Closed-form bounds for a C₁₈H₁₄ hydrocarbon with three hexagons in the Hubbard model

The molecule is C₁₈H₁₄, with the SMILES C=Cc1cc2ccccc2cc1-c1ccccc1. Its 18 carbons, numbered in that order, have one π orbital each, and the 20 bonds are 1–2–…–18, 3–12, 5–10 and 13–18. The Hamiltonian is H = −t Σ hᵢⱼ + U Σ nᵢ↑nᵢ↓, where hᵢⱼ = Σσ (c†ᵢσ cⱼσ + h.c.) hops along a bond. Here t = 1 and U = 4, so energies are in units of t.

We bracket E₀, the lowest energy of this finite lattice model with 18 π electrons, from the bond graph and its spectrum. Working figures are rounded, while bounds come from interval arithmetic.

Bounds are rounded outwards (lower ones down, upper ones up), and working figures to the nearest. Gaps and percentages come from the printed bounds, and a percentage after “at least” is rounded down.

The graph is bipartite, with the nine atoms 1, 3, 5, 7, 9, 11, 13, 15 and 17 on one sublattice and nine on the other, so by Lieb's theorem the ground state has spin 0. Its adjacency matrix A has no zero eigenvalues, and the eigenvalues are ±x, where y = x² solves y⁹ − 20y⁸ + 163y⁷ − 707y⁶ + 1791y⁵ − 2736y⁴ + 2503y³ − 1307y² + 348y − 36 = 0. So x = 2.4296, 2.1053, 1.7982, 1.4142, 1.2284, 1.1142, 1, 0.6231 and 0.5409. Dropping the repulsion gives E₀ ≥ −2Σx ≥ −24.508.

Langer and Mattis's bound splits H − 18 by spin, into two copies of Tσ + Σsᵢ(nᵢσ − ½), where Tσ is one spin's hopping and sᵢ = 2nᵢ,−σ − 1 = ±1 is conserved. With s the diagonal matrix of those signs, each is at least −½tr√(A² + 1 − (As + sA)). Changing sign on one sublattice reverses only the last term, so by concavity it can be dropped:
E₀ ≥ 18 − tr√(A² + 1) ≈ 18 − 2(2.6273 + 2.3307 + 2.0576 + 1.7320 + 1.5840 + 1.4971 + 1.4142 + 1.1782 + 1.1369) = −13.1160, and the certified bound is E₀ ≥ −13.117.

Counting closed walks avoids the eigenvalues. From tr A² = 40, Jensen's inequality gives E₀ ≥ 18 − 18√(20/9 + 1) ≥ −14.311. The graph has 20 bonds, 27 two-bond paths, 37 three-bond paths, five three-armed stars and three 6-cycles, so tr A⁴ = 2×20 + 4×27 = 148 and tr A⁶ = 2×20 + 12×27 + 6×37 + 12×5 + 12×3 = 682. The Gauss rule with these moments of y = x² has nodes at the roots of 38y² − 227y + 192, 1.020 and 4.954, with weights 12.499 and 5.501. It can only overestimate √(y + 1), whose fourth derivative is negative, so E₀ ≥ −13.188, which recovers 94% of the 1.194 that Jensen lost.

For upper bounds, let the two spins fill the negative levels of −A with opposite staggered potentials ±Δ. At Δ = 1.5, with ω = √(x² + Δ²), each eigenvalue ±x contributes −x²/ω to the hopping energy and Δ/ω to the total staggered moment.

x | eigenvalues | ω | x²/ω | Δ/ω
2.4296 | 2 | 2.8553 | 2.0674 | 0.5253
2.1053 | 2 | 2.5850 | 1.7146 | 0.5803
1.7982 | 2 | 2.3417 | 1.3808 | 0.6406
1.4142 | 2 | 2.0615 | 0.9701 | 0.7276
1.2284 | 2 | 1.9388 | 0.7783 | 0.7737
1.1142 | 2 | 1.8685 | 0.6644 | 0.8028
1.0000 | 2 | 1.8028 | 0.5547 | 0.8320
0.6231 | 2 | 1.6243 | 0.2390 | 0.9235
0.5409 | 2 | 1.5945 | 0.1835 | 0.9407

The hopping energy is −17.1056, and the moment per atom is m = 0.74961. Each atom's double occupancy is (1 − mᵢ²)/4, and uneven moments only lower the total, so this spin-density wave's repulsion is at most 18(1 − m²) ≈ 7.8855, and E₀ ≤ −9.220. A self-consistent unrestricted determinant reaches −9.255, with |n↑ − n↓| = 0.87 (1), 0.77 (2, 4, 6, 9, 11), 0.76 (7, 8, 14, 15, 16, 17, 18), 0.68 (3, 12, 13) and 0.67 (5, 10) on the atoms in brackets.

A product of singlets puts the six-electron ground state on the hexagons {3, 4, 5, 10, 11, 12} and {13, 14, 15, 16, 17, 18} (at most −3.6687 each) and the two-electron one on 1–2, 6–7 and 8–9 (2 − √8 = −0.8284 each). The other five bonds average to zero, so E₀ ≤ −9.822.

With the product of singlets, −13.117 ≤ E₀ ≤ −9.822, a gap of 34% of that state's binding energy from separate atoms. A matrix-product state of bond dimension 200 reaches −11.454, so at least 49% of that gap is on the upper side. Redoing the closed-form constructions at other U, with Δ retuned (to 0, the free determinant, for U ≤ 2), gives:

U | E₀ ≥ | ≤ spin-density wave | ≤ product of singlets | gap to the best of these
0.5 | −22.387 | −22.257 | −19.847 | 0.58%
1 | −20.516 | −20.007 | −17.886 | 2.5%
2 | −17.424 | −15.507 | −14.527 | 12%
8 | −8.459 | −4.889 | −5.512 | 53%
16 | −4.746 | −2.485 | −2.859 | 66%